An electron and a repulsive charge in a disc with a harmonic potential: local-energy bounds

In effective atomic units, H = −½∇² + 1/r + 0.125r² acts in the 2D continuum region r < 2, with ψ = 0 at r = 2. States go as e^(imφ). Bound E, the lowest level with m = 0, from both sides. Levels are counted within that sector.

Bounds, including intermediate ones, are rounded outwards (lower ones down, upper ones up). Gaps and shortfalls come from the printed numbers.

Since 1/r + 0.125r² ≥ 0.944, and the lowest level without it is at least 0.7228, E ≥ 1.666.

Put r = 2x and write the radial function as f(x). On 0 < x < 1,
  Hf = [−x f″ − f′ + (4 + 4x³)f]/(8x).
The boundary condition is f(1) = 0. If f > 0 inside, E lies between the extremes of the local energy e = Hf/f (Barta). For e to stay finite, f needs f′(0) = 4f(0) (the cusp) and f″(1) = −f′(1).

For f = a₀ + a₁x + a₂x² + a₃x³ that means 4a₀ − a₁ = 0, a₀ + a₁ + a₂ + a₃ = 0 and a₁ + 4a₂ + 9a₃ = 0, so f = 5 + 20x − 41x² + 16x³ = (1 − x)(5 + 25x − 16x²). Then e = (61 − 16x + 5x² + 25x³ − 16x⁴)/(10 + 50x − 32x²), which is least near x = 0.73 and greatest at x = 0, so 1.94 ≤ E ≤ 6.1.

Degree 4 allows:
  f = (1 − x)(1 + 5x + x² − 3x³) = 1 + 4x − 4x² − 4x³ + 3x⁴,
  f′ = 4 − 8x − 12x² + 12x³,
  f″ = −8 − 24x + 36x²,
  8x·Hf = 32x + 20x² − 60x³ + 28x⁴ − 16x⁵ − 16x⁶ + 12x⁷,
  e = (8 + 13x − 2x² + 5x³ + x⁴ − 3x⁵)/(2 + 10x + 2x² − 6x³).
Expand both polynomials in x^j(1 − x)^(5 − j):
j | numerator | denominator | ratio
0 | 8 | 2 | 4.00
1 | 53 | 20 | 2.65
2 | 130 | 62 | 2.10
3 | 157 | 80 | 1.96
4 | 97 | 44 | 2.20
5 | 22 | 8 | 2.75
The denominators are positive, so f has no other zero and e is a weighted mean of the ratios. Rows 3 and 0 prove 1.96 ≤ E ≤ 4.00.

Degree 7 does better:
  f = (1 − x)(7 + 35x + 31x² − 25x³ − 50x⁴ + 42x⁵ − 8x⁶) = 7 + 28x − 4x² − 56x³ − 25x⁴ + 92x⁵ − 50x⁶ + 8x⁷,
  f′ = 28 − 8x − 168x² − 100x³ + 460x⁴ − 300x⁵ + 56x⁶,
  f″ = −8 − 336x − 300x² + 1840x³ − 1500x⁴ + 336x⁵,
  8x·Hf = 128x + 488x² + 204x³ − 2288x⁴ + 2152x⁵ − 816x⁶ − 68x⁷ + 368x⁸ − 200x⁹ + 32x¹⁰,
  e = (32 + 154x + 205x² − 367x³ + 171x⁴ − 33x⁵ − 50x⁶ + 42x⁷ − 8x⁸)/(14 + 70x + 62x² − 50x³ − 100x⁴ + 84x⁵ − 16x⁶).
Expand both polynomials in x^j(1 − x)^(8 − j):
j | numerator | denominator | ratio
0 | 32 | 14 | 2.2857
1 | 410 | 182 | 2.2527
2 | 2179 | 944 | 2.3083
3 | 5889 | 2576 | 2.2861
4 | 9041 | 4010 | 2.2546
5 | 8263 | 3658 | 2.2589
6 | 4412 | 1928 | 2.2884
7 | 1256 | 544 | 2.3088
8 | 146 | 64 | 2.2813
Rows 1 and 7, rounded outwards, prove 2.2527 ≤ E ≤ 2.3089. Subdivision sharpens that to 2.2720 ≤ E ≤ 2.2925, with e least near x = 0.51.

The next level in the sector is Δ ≈ 3.65 higher. Polynomials fitted to flatten e about a numerical solution's energy, checked exactly, give:
degree | lower | upper | gap/Δ | seconds
5 | 2.11 | 2.47 | 0.099 | 0.008
7 | 2.271 | 2.285 | 0.0038 | 0.01
9 | 2.27724 | 2.27757 | 9.0e-5 | 0.02
11 | 2.2774025 | 2.2774082 | 1.6e-6 | 0.02
14 | 2.277405367 | 2.277405383 | 4.4e-9 | 0.03

At E ≈ 2.2774 the eigenfunction's series begins 1 + 4x − 0.555x² − 8.34x³ − 1.20x⁴ + 6.53x⁵, and f/7 begins 1 + 4x − 0.571x² − 8x³ − 3.57x⁴ + 13.1x⁵. The printed f of degree 7 has ⟨r⟩ ≈ 1.021, against 1.021 for the eigenfunction (both uncertified). Its bounds are 0.0056 Δ apart, while its mean energy is only 8.0e-7 Δ above E (from unrounded values). The comparison bound falls short of the best upper bound by 0.17 Δ (potential's minimum).

The sector's lowest level of H + g/r is concave in g, with slope ⟨1/r⟩. Local-energy bounds put it above 2.3975 at g = 0.1, above 2.1543 at g = −0.1 and below 2.2775 at g = 0. The two chords give 1.200 ≤ ⟨1/r⟩ ≤ 1.232.